The Hartree–Fock weight in phthalonitrile, from energy moments

Phthalonitrile, C₈H₄N₂, has the SMILES N#Cc1ccccc1C#N, whose order numbers its heavy atoms. It is held planar, with these (y, z) in Å and their images under y → −y: N1 (2.07, 2.89), C2 (1.45, 1.91), C3 (0.71, 0.68), C4 (1.40, −0.54), C5 (0.70, −1.74). Hydrogens lie on the outer bisectors, with C–H = 1.09 Å. Ĥ is the Coulomb Hamiltonian of 8 of its 10 valence π electrons (58 electrons in all are frozen) in 8 orbitals: π₂² π₃² π₄² π₅² of Hartree–Fock (RHF) in 6-31G, and the lowest 4 of the 5 virtual π combinations closest to the STO-3G space. Its rounded integrals define a finite-basis problem, not the continuum one. Energies are in mEh, with totals counted from E(RHF) = −413.990 Eh. The Fock levels are π₂ −514 (23% each on C2 and C9), π₃ −495 (16% each on C5 and C6), π₄ −384 (30% each on C4 and C7), π₅ −375 (20% each on C3 and C8), π₆ 110 (21% each on C3 and C8), π₇ 162 (31% each on C4 and C7), π₈ 311 (22% each on C5 and C6) and π₉ 330 (24% each on C2 and C9). Percentages are uncertified weights of orbitals on atoms and, below, of vectors in excitations i → a of the RHF determinant (only the largest are listed).

ψ is the lowest of 900 ¹A₁ states (in C₂v), with energy E₀. Bound w = |⟨Φ|ψ⟩|², for the RHF determinant Φ, from its Lanczos coefficients a_k (diagonal) and b_k, which encode its energy moments, and a sharp floor under the second level. Bounds are rounded outwards. Widths are taken from the printed bounds; other table entries, intermediate steps and diagnostics use unrounded values.

As exceptions, (V/D)², the share of the variance and the share of the slack come from the printed numbers.

The second ¹A₁ level (50% π₄ → π₆), rounded down, is β = 191. A verified Cholesky factorization of Ĥ − β plus a rank-one term proves that only ψ lies below it (this step needs the whole matrix, and is not timed below). So w is Φ's whole weight below 191. These are the heaviest excitations in ψ, each with the norm V and mean energy D of its part of ĤΦ, and the first-order weight (V/D)² (all uncertified):
excitation | coupling V | energy D | (V/D)² | weight in ψ
π₄ π₅ → π₆ π₇ | 74 | 671 | 0.012 | 0.015
π₄² → π₇² | 71 | 649 | 0.012 | 0.013
π₅² → π₆² | 57 | 561 | 0.010 | 0.012
π₃ π₅ → π₆ π₈ | 54 | 972 | 0.0031 | 0.0074
π₃ π₄ → π₇ π₈ | 53 | 977 | 0.0029 | 0.0059

Their V² make up 30% of the variance, b₁² = 253.99². With a₁ = 0, Cantelli's inequality gives w ≥ 191²/(191² + 253.99²) ≈ 0.361. Next, a₂ = 865.18, so the Ritz values are 432.59 ∓ √(432.59² + 253.99²) = −69.05 and 934.23. As E₀ is below the first, averaging (Ĥ − 934.23)² in Φ gives w ≤ (253.99² + 934.23²)/1003.28² ≈ 0.932 (Gauss). For the other side, the pivots of the Lanczos matrix minus β start from d₁ = −191, with d₂ = 865.18 − 191 + 253.99²/191 = 1011.9. Closing the chain with a* = β + b₂²/d₂ = 191 + 397.95²/1011.9 = 347.5 makes β an eigenvalue, with the levels −104.2, 191 and 1125.9 (Gauss–Radau) and the lowest eigenvector (1, −0.4104, 0.3616). No spectrum with these moments has less weight below β (Chebyshev–Markov–Stieltjes), so w ≥ 1/(1 + 0.4104² + 0.3616²) ≈ 0.769.

Repeating this for 8 steps (8 ms to find a_k and b_k), the lowest levels also enclose E₀ (Lehmann, Ritz). The last column uses the uncertified w = 0.8969:
k | a_k | b_k | d_k | a* | E₀ ≥ | E₀ ≤ | w ≥ | w ≤ | width/(1 − w)
1 | 0 | 254 | −191 | −147 | −337.8 | 0 | 0.361 | 1 | 6.2
2 | 865 | 398 | 1012 | 347 | −104.3 | −69.0 | 0.769 | 0.932 | 1.6
3 | 1405 | 644 | 1058 | 583 | −84.2 | −77.2 | 0.866 | 0.910 | 0.43
4 | 1536 | 796 | 952 | 857 | −81.2 | −79.1 | 0.885 | 0.902 | 0.16
5 | 1994 | 792 | 1138 | 742 | −80.25 | −79.71 | 0.8933 | 0.8984 | 0.049
6 | 2000 | 884 | 1258 | 813 | −80.00 | −79.84 | 0.8957 | 0.8974 | 0.016
7 | 2004 | 827 | 1191 | 765 | −79.926 | −79.886 | 0.89656 | 0.89705 | 0.0048
8 | 1922 | 898 | 1157 | 888 | −79.909 | −79.896 | 0.89677 | 0.89695 | 0.0017

At k = 3, 70% of the slack is in the lower bound, whose spectrum puts 0.066 at 191. The true second level has 9.8×10⁻⁵, and the heaviest excited levels have 0.0069 at 325 (19% π₃ → π₇), 0.0089 at 417 (24% π₂ → π₆) and 0.0078 at 728 (10% π₃ π₄ → π₆ π₇), uncertified. Lowering β to 56 or −26 would leave w ≥ 0.780 or 0.453. Knowing E₀ = −79.90 would give Eckart's w ≥ 191/270.90 ≈ 0.705, and Gordon's w ≤ 1/(1 + (79.90/253.99)²) ≈ 0.910, and then [0.875, 0.901] at k = 2, [0.8922, 0.8977] at k = 3 and [0.8954, 0.8971] at k = 4.